Building a superpotential for the logarithmic potential for bottomonium, one function at a time

In the continuum in three dimensions, H = −0.2∇² + V(r), in GeV and GeV⁻¹, for two quarks of mass 5, with V(r) = 0.75 ln r. Bound the lowest level E with ℓ = 0 and with ℓ = 1 by factorizing H. Errors are relative to the kinetic energy.

Bounds are rounded outwards (lower ones down, upper ones up). Errors come from the printed numbers, unless stated otherwise.

For ℓ = 0 and any φ(r), let A = d/dr − 1/r + φ. On reduced radial functions H = 0.2A†A + L, where L = V + 0.2(φ′ + 2φ/r − φ²), so E ≥ inf L (Barta), as A†A ≥ 0. If the solution of Au = 0 has a finite norm and energy, it gives the upper bound ⟨L⟩. Maximizing inf L is a convex problem. Of 27 candidate terms, each step adds the one that does best and can be rounded and proved in interval arithmetic, with near ties going to the shorter formula. A few of the others, picked by rank, are compared with it, using unrounded and uncertified optima. The tables give each step's bounds, L at a few radii, and the time to round and prove the lower bound. Errors are measured from the middle of the node count's interval.

1. Alone, a constant leaves an error of 40%. Using 1/(5 + r) instead would make it 1.3 times as large, and using e^(−0.2r) instead would make it 1.4 times as large. With φ = 1.4, L = 0.56/r − 0.392 + 0.75 ln r ≥ 0.138, tightest at r ≈ 0.75. Here u = r exp(−1.4r).
2. Adding r e^(−0.5r) removes 88% of the error. That gain would be 99% as large with 1/(2 + r), 90% with e^(−0.5r) and under 1% with 1/r. With φ = 0.37 + 1.65r e^(−0.5r), L = 0.148/r − 0.02738 + 0.75 ln r + 0.99e^(−0.5r) − 0.4092r e^(−0.5r) − 0.5445r²e^(−r) ≥ 0.27, tightest at r ≈ 0.34 and 1.2. Here u = r exp(−0.37r + 6.6e^(−0.5r) + 3.3r e^(−0.5r)).
3. Adding r e^(−0.25r²) removes 69% of the error. That gain would be 61% as large with 1/(2 + r), 45% with r e^(−0.2r) and under 1% with 1/r. With φ = 0.26 + 2.94r e^(−0.5r) − 0.832r e^(−0.25r²), L = 0.104/r − 0.01352 + 0.75 ln r + 1.764e^(−0.5r) − 0.59976r e^(−0.5r) − 1.72872r²e^(−r) − 0.4992e^(−0.25r²) + 0.086528r e^(−0.25r²) + 0.0832r²e^(−0.25r²) + 0.978432r²e^(−0.25r(2 + r)) − 0.1384448r²e^(−0.5r²) ≥ 0.2822, tightest at r ≈ 0.24, 1.0 and 2.4.
4. Adding r e^(−5r) removes 56% of the error. That gain would be 60% as large with r/(0.04 + r²). With φ = 0.18 + 2.97r e^(−0.5r) − 0.763r e^(−0.25r²) + 0.83r e^(−5r), φ′ = 1.485(2 − r)e^(−0.5r) + 0.3815(r² − 2)e^(−0.25r²) + 0.83(1 − 5r)e^(−5r) and L ≥ 0.2852, tightest at r ≈ 0.39 and 1.1.
5. Adding r/(0.25 + r²) removes 61% of the error. That gain would be 98% as large with r/√(0.25 + r²). With φ = 0.09 + 3.07r e^(−0.5r) − 0.768r e^(−0.25r²) + 1.133r e^(−5r) + 0.0341r/(0.25 + r²), φ′ = 1.535(2 − r)e^(−0.5r) + 0.384(r² − 2)e^(−0.25r²) + 1.133(1 − 5r)e^(−5r) − 0.1364(1 + 2r)(2r − 1)/(1 + 4r²)² and L ≥ 0.28667, tightest at r ≈ 0.46 and 1.1.

A validated node count gives 0.2875907 < E < 0.2875908, with a kinetic energy near 0.375.
step | lower | error | upper | error | L(0.1) | L(0.52) | L(0.94) | L(1.5) | L(3) | time
1 | 0.138 | 40% | 0.312 | 6.5% | 3.481 | 0.194 | 0.157 | 0.285 | 0.619 | 4 ms
2 | 0.27 | 4.7% | 0.2908 | 0.86% | 0.624 | 0.279 | 0.274 | 0.280 | 0.549 | 20 ms
3 | 0.2822 | 1.4% | 0.287635 | 0.012% | 0.4242 | 0.2923 | 0.2827 | 0.2879 | 0.3095 | 40 ms
4 | 0.2852 | 0.64% | 0.287648 | 0.015% | 0.4176 | 0.2863 | 0.2856 | 0.2867 | 0.3284 | 70 ms
5 | 0.28667 | 0.25% | 0.287650 | 0.016% | 0.28742 | 0.28681 | 0.28690 | 0.28774 | 0.3344 | 0.1 s

Refitting without one term multiplies the final unrounded error by ∞ (a constant), 38 (r e^(−0.5r)), 14 (r e^(−0.25r²)), 5.7 (r e^(−5r)) and 2.6 (r/(0.25 + r²)). At step 4 the dual optimum (uncertified), the lowest-energy distribution that these terms can't rule out, puts probabilities 0.303, 0.571 and 0.126 at r ≈ 0.396, 1.11 and 2.18. Its ⟨r⟩ ≈ 1.03 and ⟨V⟩ ≈ −0.0922 compare with the true 1.02 and −0.0874.

For ℓ = 1, L = V + 0.2(φ′ + 4φ/r − φ²).

1. Alone, a constant leaves an error of 21%. Using 1/(5 + r) instead would make it 1.6 times as large, and using e^(−0.2r) instead would make it 1.7 times as large. With φ = 1.4, L = 1.12/r − 0.392 + 0.75 ln r ≥ 0.658, tightest at r ≈ 1.5. Here u = r² exp(−1.4r).
2. Adding 1/(2 + r) removes 98% of the error. That gain would be 98% as large with e^(−0.5r). With φ = 2.62 − 4.612/(2 + r), L = 2.096/r − 1.37288 + 0.75 ln r − 3.6896/(r(2 + r)) + 4.833376/(2 + r) − 3.3317088/(2 + r)² ≥ 0.7337, tightest at r ≈ 0.84 and 2.2. Here u = r² (2 + r)^(4.612) exp(−2.62r).
3. Adding r e^(−r²) removes 59% of the error. That gain would be 74% as large with r e^(−2r). With φ = 2.66 − 4.776/(2 + r) + 0.035r e^(−r²), L = 2.128/r − 1.41512 + 0.75 ln r − 3.8208/(r(2 + r)) + 5.081664/(2 + r) − 3.6068352/(2 + r)² + 0.035e^(−r²) − 0.03724r e^(−r²) − 0.014r²e^(−r²) + 0.066864r e^(−r²)/(2 + r) − 0.000245r²e^(−2r²) ≥ 0.73458, tightest at r ≈ 1.1 and 2.5.

A validated node count gives 0.73519756 < E < 0.73519757, with a kinetic energy near 0.375.
step | lower | error | upper | error | L(0.5) | L(1.1) | L(1.7) | L(2.4) | L(4) | time
1 | 0.658 | 21% | 0.750 | 3.9% | 1.328 | 0.698 | 0.665 | 0.731 | 0.928 | 4 ms
2 | 0.7337 | 0.40% | 0.735211 | 0.0036% | 0.7479 | 0.7345 | 0.7344 | 0.7341 | 0.7501 | 20 ms
3 | 0.73458 | 0.16% | 0.7352018 | 0.0011% | 0.74036 | 0.73458 | 0.73502 | 0.73464 | 0.74415 | 50 ms

At step 3 the dual optimum (uncertified), the lowest-energy distribution that these terms can't rule out, puts probabilities 0.0130, 0.5443 and 0.4427 at r ≈ 0.8055, 1.117 and 2.590. Its ⟨r⟩ ≈ 1.77 and ⟨V⟩ ≈ 0.359 compare with the true 1.74 and 0.360.

These factorizations alone put the excitation energy between 0.4469 and 0.4486.